Is Seidl's plan optimal for three electrons with a softened Coulomb repulsion?

On a continuous line, the unit cells from x = 0 to 12 have constant densities ρ = A 0.4, B 0.25, C 0.1, D 0.1, E 0.25, F 0.35, G 0.45, H 0.4, J 0.25, K 0.15, L 0.1, M 0.2. Pairs at distance d repel with w = 1/√(d² + 9). V is the least mean repulsion of any plan, a joint distribution of the 3 positions with density ρ.

Bounds on V are rounded outwards (lower ones down, upper ones up), and percentages come from the printed numbers. Numbers after “at least” are rounded down, and those after “within” up, as is the constant κ.

With ∫xρ = 17.05 and ∫x²ρ = 129.00, the mean d² of a pair is at most (129.00 − 290.7/3) = 32.1, which would need a fixed centre of mass. As w is falling and convex in d², V ≥ 0.467.

The running totals of ρ are 0.4, 0.65, 0.75, 0.85, 1.1, 1.45, 1.9, 2.3, 2.55, 2.7, 2.8, 3. Seidl's plan puts particles where they reach t, t + 1 and t + 2, for t uniform in (0, 1), moving linearly through
t | positions | repulsion, at the unrounded positions
0 | 0, 4.6, 7.25 | 0.559
0.1 | 0.25, 5, 7.5 | 0.562
0.3 | 0.75, 5.57, 8 | 0.563
0.4 | 1, 5.86, 8.4 | 0.555
0.45 | 1.2, 6, 8.6 | 0.554
0.55 | 1.6, 6.22, 9 | 0.551
0.65 | 2, 6.44, 9.67 | 0.535
0.7 | 2.5, 6.56, 10 | 0.541
0.75 | 3, 6.67, 10.5 | 0.540
0.8 | 3.5, 6.78, 11 | 0.542
0.85 | 4, 6.89, 11.25 | 0.556
0.9 | 4.2, 7, 11.5 | 0.555
1 | 4.6, 7.25, 12 | 0.553
Integrating over t gives V ≤ 0.5532141. The plan would be optimal if w were convex in d, but w is concave below d ≈ 2.12. The tangent at d = 3.82 stays under w down to 0, and using it on that stretch makes w convex and gives V ≥ 0.5489355. The two differ because neighbours come within 2.43.

A plan on cell centres becomes a continuous one, with the same distances, when all particles slide together across their cells. This one gives V ≤ 0.5585:
probability | cells | d | repulsion, rounded
0.1 | AEH | 4, 7, 3 | 0.2000 + 0.1313 + 0.2357 = 0.5670
0.2 | AFH | 5, 7, 2 | 0.1715 + 0.1313 + 0.2774 = 0.5802
0.1 | AFJ | 5, 8, 3 | 0.1715 + 0.1170 + 0.2357 = 0.5242
0.05 | BFJ | 4, 7, 3 | 0.2000 + 0.1313 + 0.2357 = 0.5670
0.1 | BGJ | 5, 7, 2 | 0.1715 + 0.1313 + 0.2774 = 0.5802
0.1 | BGK | 5, 8, 3 | 0.1715 + 0.1170 + 0.2357 = 0.5242
0.05 | CGK | 4, 7, 3 | 0.2000 + 0.1313 + 0.2357 = 0.5670
0.05 | CGL | 4, 8, 4 | 0.2000 + 0.1170 + 0.2000 = 0.5170
0.05 | DGL | 3, 7, 4 | 0.2357 + 0.1313 + 0.2000 = 0.5670
0.05 | DGM | 3, 8, 5 | 0.2357 + 0.1170 + 0.1715 = 0.5242
0.05 | EGM | 2, 7, 5 | 0.2774 + 0.1313 + 0.1715 = 0.5802
0.1 | EHM | 3, 7, 4 | 0.2357 + 0.1313 + 0.2000 = 0.5670

For a lower bound, take any plan and round each coordinate up or down at random, independently and without bias, to a mesh of spacing h. That adds a variance of h²/6 on average, so if w″ ≤ κ the repulsion rises by at most κh²/6 for each pair, or κh²/2 in all. Here w″ peaks at d² = 13.5, and κ = 0.0075 suffices. Whatever the plan, each cell's weight goes equally to its ends, giving node occupations m. So for any potential u on the nodes, the rounded plan costs at least the mesh bound, Σmu + min(repulsion − Σu), minimized over all their configurations. For h = 1, with an optimal u rounded:
x = 0, 1, 2, 3, 4, 5, 6, 7, 8, 9, 10, 11, 12: m = 0.2, 0.325, 0.175, 0.1, 0.175, 0.3, 0.4, 0.425, 0.325, 0.2, 0.125, 0.15, 0.1; u = 0, 0.0428, 0.0855, 0.1355, 0.1855, 0.2414, 0.2545, 0.2499, 0.194, 0.1381, 0.0881, 0.0428, 0
Rounded down, Σmu is 0.46341 and the minimum is 0.08880, with particles at 1, 5 and 8.

Finer meshes, with upper bounds from sliding plans across cells of side h (the best of which stands for V in gap/V), give
h | nodes | mesh bound | κh²/2, rounded up | V ≥ | V ≤ | gap/V | time
1 | 13 | 0.5522 | 0.0038 | 0.5484 | 0.5585 | 1.8% | 0.01 s
1/2 | 25 | 0.55286 | 0.00094 | 0.55192 | 0.55443 | 0.45% | 0.01 s
1/4 | 49 | 0.55319 | 0.00024 | 0.55295 | 0.55341 | 0.083% | 0.04 s
1/8 | 97 | 0.553209 | 0.000059 | 0.553150 | 0.553256 | 0.019% | 0.1 s
1/16 | 193 | 0.553201 | 0.000015 | 0.553186 | 0.553222 | 0.0065% | 0.6 s
1/32 | 385 | 0.5532047 | 0.0000037 | 0.5532010 | 0.5532082 | 0.0013% | 4 s

In the finest mesh plan, particles come as close as 0.59, and the centre of mass has variance 1.4, against 1.5 in Seidl's. A particle's mean distance to its nearest neighbour, by its cell, is (uncertified)
cell | A | B | C | D | E | F | G | H | J | K | L | M
Seidl's plan | 4.77 | 4.66 | 4.06 | 3.28 | 2.69 | 2.49 | 3.08 | 2.56 | 2.58 | 3.11 | 3.83 | 4.49
mesh plan | 4.78 | 4.66 | 4.03 | 3.28 | 2.70 | 2.52 | 3.04 | 2.52 | 2.62 | 3.14 | 3.84 | 4.49

The best of these bounds are 0.5532010 ≤ V ≤ 0.5532082, so Seidl's plan is too high by at least 0.0010%. Changing the range in w = 1/√(d² + s), and taking the better of the mesh h = 1/16 and the bounds from Seidl's plan:
s | V ≥ | V ≤ | Seidl's plan | which is
1 | 0.6899 | 0.6900 | 0.6900 | optimal, as the tangent at d = 1.28 leaves w unchanged at all its distances
4 | 0.624534 | 0.624561 | 0.624561 | within 0.0044%, but not proved optimal
25 | 0.43191 | 0.43193 | 0.43445 | too high by at least 0.58%
81 | 0.28842 | 0.28843 | 0.29108 | too high by at least 0.91%